Vibrational levels v = 0 to 3 of ¹²⁸Te¹H⁺

The ³Σ⁻ state of ¹²⁸Te¹H⁺, not rotating and with electron spin ignored, is modelled in cm⁻¹ on the whole line by

H = −43.16 d²/dx² + V, V = 25700y² + 1400y³ + 300y⁴ − 700y⁵ + 500y⁶, y = 1 − e⁻ˣ < 1.

Here x = 1.6(r − 1.673) for a bond length r in Å, and the reduced mass 0.99995 u gives the kinetic coefficient K = 43.16. V was fitted to CCSD(T)/def2-TZVPP energies from 1.35 to 2.35 Å (rms error 7 cm⁻¹ about its unrounded minimum) and made to keep a single well outside that range; the rounded numbers define H.

Enclose the eigenvalues E₀ < … < E₃. Could a single Morse curve have these 4 levels? All claims are about this model, not about experiment.

Bounds, including derived ones and any figure marked "at least", are rounded outwards (lower ones down, upper ones up). Unless stated otherwise, widths and differences come from the printed numbers.

A lower bound on E₃ from a trial function needs one on E₄ first. The Morse curve M = 25900(y + 0.007)² − 92 lies under V, since V − M ≈ 90.73 − 362.6y − 200y² + 1400y³ + 300y⁴ − 700y⁵ + 500y⁶ is never negative for y ≤ 1 (Sturm's theorem). Its levels, 2129.365(v + ½) − 43.16(v + ½)² − 92, are lower bounds by the min–max principle: E₀ ≥ 961.8, E₁ ≥ 3004.9, E₂ ≥ 4961.6, E₃ ≥ 6832.0 and E₄ ≥ 8616.1.

As trial functions take φ_v = exp(−(24.1 − v)x − 24.5e⁻ˣ) L_v^(48.2 − 2v)(49e⁻ˣ), with L a Laguerre polynomial. They are the eigenfunctions of a Morse curve close to 25907(y + 0.00408)², and their mean energies ε and variances σ² are rational. Kato's inequalities, ε − σ²/(β − ε) ≤ E_v ≤ ε + σ²/(ε − α) for E_(v−1) ≤ α < ε < β ≤ E_(v+1), pass each level's best bound so far to its neighbour. Going down, the first step is 6890.973 − 1171/(8616.1 − 6890.973) for E₃. Going up from E₀ ≤ 1043.58, the first step is 3071.454 + 807.6/2027.874 for E₁.

v | ε | σ² | lower | upper
0 | 1043.575 | 459.2 | 1043.34 | 1043.58
1 | 3071.454 | 807.6 | 3071.03 | 3071.86
2 | 5020.758 | 694.5 | 5020.38 | 5021.12
3 | 6890.973 | 1171 | 6890.29 | 6891.60

Lehmann's method uses all functions at once: if (H − λ)(H − 8616.1) is negative on a j-dimensional space, at least j levels lie between λ and 8616.1, and as at most 4 lie below that, E_(4−j) > λ. Take exp(−(21.1 + k)x − 24.5e⁻ˣ) for k = 0, …, N − 1, which span φ₀ to φ₃ at N = 4. With Ritz values from above, the widths, in parts per million of the fundamental (2028 cm⁻¹), are as follows. The first row is the table above, and the others are taken before rounding. Only the first row's time includes optimizing the exponents.

functions | E₀ | E₁ | E₂ | E₃ | time
one each | 120 | 410 | 360 | 650 | 500 ms
N = 4 | 2.6 | 25 | 74 | 320 | 6 ms
N = 8 | <0.001 | 0.0035 | 0.026 | 2.7 | 7 ms
N = 12 | <0.001 | <0.001 | <0.001 | 0.0049 | 10 ms

Combining the same 4 functions divides the width by 46 for E₀, and by 2.0 for E₃. For v = 1, ε is provably below E_v (by 0.053), so the mean alone would have been a false upper bound. The best of these enclosures for ¹²⁸Te¹H⁺, rounded outwards, are:

v | E_v | E_v − 2E_(v−1) + E_(v−2)
0 | [1043.3819, 1043.3820] | –
1 | [3071.5072, 3071.5073] | –
2 | [5020.7512, 5020.7513] | [−78.8815, −78.8811]
3 | [6890.6804, 6890.6805] | [−79.3150, −79.3146]

A Morse spectrum has equal second differences, so these levels are not one. Extrapolating it from the lowest three gives 3E₂ − 3E₁ + E₀ for v = 3. That lies in [6891.1136, 6891.1143], and is too high by at least 0.43 cm⁻¹.

Gaps and ratios use the printed bounds unless stated. Intermediate decimals and uncertified values are each rounded from full precision.